The saturation field of a Heisenberg magnet on an infinite decorated chain of four sites per cell

Site i has spin sᵢ and spin vector Sᵢ (ħ = 1). H is the sum of h over all shifts of the site numbers by multiples of 4. When −BΣᵢ Sᵢᶻ is added, the fully polarized state is a ground state exactly when B ≥ B*. Enclose B* for
  (a) h = S₁·S₄ + S₂·S₄ + S₂·S₇ + S₃·S₄ + S₄·S₇ + S₄·S₈, with all spins 1/2
  (b) h = S₁·S₄ + S₂·S₄ + S₂·S₇ + S₃·S₄ + S₄·S₇ + S₄·S₈, with all spins 1
  (c) h = 2S₁·S₄ + 3S₂·S₄ + 3S₂·S₇ + 3S₃·S₄ + 4S₄·S₇ + 4S₄·S₈, with all spins 1
  (d) h = 2S₁·S₄ + S₂·S₄ + 3S₂·S₇ + 3S₃·S₄ + 2S₄·S₇ + S₄·S₈, with spin 1/2 on sites 1 and 2; 5/2 on sites 3 and 4

Bounds are rounded outwards (lower ones down, upper ones up). Percentages come from the rounded numbers as printed.

(a) Put nᵢ = sᵢ − Sᵢᶻ ≥ 0 and let J be the couplings. Counted from the polarized state, the energy is Σ Jnᵢnⱼ + Σ (B − Σⱼ Jsⱼ)nᵢ plus the transverse exchange. With |A|² = A†A, that exchange is the cross part of W/2, where
  W = (1/4)|4S₁⁺ + S₄⁺|² + (1/4)|4S₂⁺ + S₄⁺|² + |S₂⁺ + S₇⁺|² + |S₄⁺ + S₇⁺ + S₈⁺|² + translates.
The rest of W is Σ κᵢSᵢ⁻Sᵢ⁺, and Sᵢ⁻Sᵢ⁺ = nᵢ(2sᵢ + 1 − nᵢ) ≤ 2sᵢnᵢ. Both W and Σ Jnᵢnⱼ are nonnegative and can be dropped. So no number of flips lowers the energy once B ≥ Σⱼ Jsⱼ + κᵢsᵢ at every site:
site | Σⱼ Jsⱼ | κᵢ | field
1 | 1/2 | 4 | 5/2
2 | 1 | 4 + 1 = 5 | 7/2
3 | 3/2 | 1 + 1 = 2 | 5/2
4 | 3 | 1/4 + 1/4 + 1 + 1 = 5/2 | 17/4
So B* ≤ 17/4.

One magnon, made by Σ uᵢSᵢ⁻, lowers the energy if B < Σ Jsᵢsⱼ(uᵢ − uⱼ)²/Σ sᵢuᵢ². With u = (−1, −1, 0, 6), changing sign from cell to cell,
  B* ≥ [(1/2)·7² + (1/4)·1² + (1/2)·6² + (1/4)·12²]/[1² + (1/2)·6²] = 315/76 ≥ 4.1447.

Hence 4.1447 ≤ B* ≤ 4.25, a gap of 2.5% of the lower bound.

(b) Now
  W = (1/4)|4S₁⁺ + S₄⁺|² + (1/4)|4S₂⁺ + S₄⁺|² + |S₂⁺ + S₇⁺|² + |S₄⁺ + S₇⁺ + S₈⁺|² + translates.
It is enough that B reach these fields:
site | Σⱼ Jsⱼ | κᵢ | field
1 | 1 | 4 | 5
2 | 2 | 4 + 1 = 5 | 7
3 | 3 | 1 + 1 = 2 | 5
4 | 6 | 1/4 + 1/4 + 1 + 1 = 5/2 | 17/2
So B* ≤ 17/2.

With u = (−1, −1, 0, 6), changing sign from cell to cell,
  B* ≥ [2·7² + 1² + 2·6² + 12²]/[2·1² + 6²] = 315/38 ≥ 8.2894.

Hence 8.2894 ≤ B* ≤ 8.5, a gap of 2.5% of the lower bound.

(c) Now
  W = (1/2)|4S₁⁺ + S₄⁺|² + (1/2)|4S₂⁺ + S₄⁺|² + |S₄⁺ + S₈⁺|² + (1/3)|3S₂⁺ + S₄⁺ + 3S₇⁺|² + 3|S₄⁺ + S₇⁺ + S₈⁺|² + translates.
It is enough that B reach these fields:
site | Σⱼ Jsⱼ | κᵢ | field
1 | 2 | 8 | 10
2 | 6 | 8 + 3 = 11 | 17
3 | 10 | 3 + 3 = 6 | 16
4 | 20 | 1/2 + 1/2 + 1 + 1 + 1/3 + 3 + 3 = 28/3 | 88/3
So B* ≤ 88/3.

With u = (−1, −1, 0, 8), changing sign from cell to cell,
  B* ≥ [5·9² + 3·1² + 7·8² + 4·16²]/[2·1² + 8²] = 940/33 ≥ 28.4848.

Hence 28.4848 ≤ B* ≤ 29.3334, a gap of 3.0% of the lower bound.

(d) Now
  W = (1/2)|4S₁⁺ + S₄⁺|² + (1/2)|4S₂⁺ + S₇⁺|² + (1/2)|2S₂⁺ + S₄⁺ + S₇⁺|² + (1/2)|S₄⁺ + 3S₇⁺ + 2S₈⁺|² + translates.
It is enough that B reach these fields:
site | Σⱼ Jsⱼ | κᵢ | field
1 | 5 | 8 | 9
2 | 10 | 8 + 2 = 10 | 15
3 | 14 | 1/2 + 1/2 + 9/2 = 11/2 | 111/4
4 | 19 | 1/2 + 1/2 + 1/2 + 2 = 7/2 | 111/4
So B* ≤ 111/4.

With u = (1, −1, 4, −4) in every cell,
  B* ≥ [(25/4)·5² + (5/4)·3² + (125/4)·8²]/[1² + 5·4²] = 1445/54 ≥ 26.7592.

Hence 26.7592 ≤ B* ≤ 27.75, a gap of 3.7% of the lower bound.